Partition function of an Ising spin glass on a small-world ring

Spins σ = ±1 on sites a to n have H = −ΣJσσ′ over 22 bonds.
J = 1: ac, an, df, gi, ij
J = −1: ai, de, dn, ef, gh
J = 2: ab, bc, dj, hi, hj, jk, mn
J = −2: cd, cj, fg, kl, lm
Bound ln Z at kT = 3.

Bounds are rounded outwards (lower ones down, upper ones up), and the gaps between them come from the printed numbers.

As a trial state, keep only the tree ab, bc, cd, cj, df, ef, fg, hi, hj, jk, kl, lm, mn. Correlations multiply along it, with t₁ = tanh(1/3) = 0.3215 and t₂ = tanh(2/3) = 0.5828, so the other bonds' J⟨σσ⟩ are: ac via b, t₂²; ai via bcjh, t₂⁵; an via bcjklm, −t₂⁷; de via f, t₁²; dj via c, 2t₂²; dn via cjklm, −t₂⁶; gh via fdcj, t₁t₂⁴; gi via fdcjh, −t₁t₂⁵; ij via h, t₂². Gibbs–Bogoliubov adds (t₁² + 4t₂² + t₁t₂⁴ + t₂⁵ − t₁t₂⁵ − t₂⁶ − t₂⁷)/T to 14 ln 2 + 11 ln cosh(2/3) + 2 ln cosh(1/3), so ln Z ≥ 12.589. Retuning the tree's correlations gives 12.836, with cj moving most, to −0.87.

If a random tree contains each bond with probability ρ, then H is the mean of tree models with couplings J/ρ, and convexity bounds ln Z from above. With the two trees
ab, ai, an, cd, cj, de, df, fg, gh, ij, jk, kl, lm
ac, bc, cj, dj, dn, ef, fg, gi, hi, hj, jk, kl, mn
equally likely, ln Z ≤ 14 ln 2 + 4 ln cosh(4/3) + 9 ln cosh(2/3) ≤ 14.401. Weighting all spanning trees by Π|J| makes ρ = |J| times the effective resistance: it runs from about 0.33 on ac to about 0.82 on jk. The unrounded values give 14.265.

Any n sites can hold Σρ ≤ n − 1, and within that limit the best ρ evens out |J|/ρ. Taking the densest part each time, and then contracting it, gives cd, cj, dj, with Σ|J| = 6 for two tree bonds; then ab, ac, ai, bc, hi, hj, ij, with Σ|J| = 11 for four tree bonds; then an, df, dn, fg, gh, gi, jk, kl, lm, mn, with Σ|J| = 15 for six tree bonds; then de, ef, with Σ|J| = 2 for one tree bond. So ln Z ≤ 14 ln 2 + 2 ln cosh(1) + 4 ln cosh(11/12) + 6 ln cosh(5/6) + ln cosh(2/3) ≤ 14.146, whatever the signs.

Splitting Z by the relative signs of some spins merges them into one, which feels the sum of their fields. Each line bounds one branch's ln Z with its own best ρ, after any constant ΣJσσ′/T among the merged spins.
h = i: field −a + 3j; 2/3 + 13 ln 2 + 5 ln cosh(1) + 4 ln cosh(5/6) + ln cosh(2/3) + 2 ln cosh(1/2) ≤ 13.547
h = −i: field a − 2g + j; −2/3 + 13 ln 2 + 2 ln cosh(1) + 6 ln cosh(5/6) + 3 ln cosh(7/9) + ln cosh(2/3) ≤ 12.127
h = i = c: field 2b − 2d + j; 2/3 + 12 ln 2 + 2 ln cosh(5/6) + 6 ln cosh(7/9) + ln cosh(2/3) + 2 ln cosh(1/2) ≤ 11.716
h = i = −c: field −2a − 2b + 2d + 5j; 2/3 + 12 ln 2 + ln cosh(5/3) + ln cosh(4/3) + 2 ln cosh(1) + 4 ln cosh(5/6) + ln cosh(2/3) + 2 ln cosh(1/2) ≤ 13.269
h = −i = c: field 2a + 2b − 2d − 2g − j; −2/3 + 12 ln 2 + 2 ln cosh(1) + 8 ln cosh(5/6) + ln cosh(2/3) ≤ 11.232
h = −i = −c: field −2b + 2d − 2g + 3j; −2/3 + 12 ln 2 + 2 ln cosh(7/6) + 2 ln cosh(5/6) + 6 ln cosh(7/9) + ln cosh(2/3) ≤ 11.274
The table sums Z over these branches and those of further splits, giving each its own retuned tree for the lower bound. The spins are picked greedily for the upper bound, in an untimed search. Gaps are relative to ln Z − 14 ln 2, which by enumeration is 3.469.
spins merged | ln Z ≥ | ln Z ≤ | gap | time
hi | 12.889 | 13.764 | 25% | 0.1 s
hic | 12.925 | 13.660 | 21% | 0.2 s
hicj | 12.944 | 13.588 | 19% | 0.4 s
hicjb | 12.981 | 13.524 | 16% | 0.6 s
hicjbn | 12.974 | 13.520 | 16% | 1 s
hicjbnl | 13.127 | 13.245 | 3.4% | 2 s
hicjbnlf | 13.163 | 13.235 | 2.1% | 2 s

Of five rings of 3 bonds, ghi is frustrated; of three rings of 4 bonds, ghji is frustrated. Enumeration gives the levels −28 (×10), −24 (×40), −22 (×18), −20 (×76), … and ln Z = 13.173. Bethe's choice ρ = 1 gives 12.739, which the bounds already show to be too low. At other temperatures, without branching, ln Z is bounded as follows.
T | tree ≥ | exact | reweighted ≤
12 | 9.87 | 9.91 | 10.02
6 | 10.42 | 10.57 | 10.92
3/2 | 20.72 | 21.29 | 23.78
3/4 | 38.78 | 39.66 | 46.05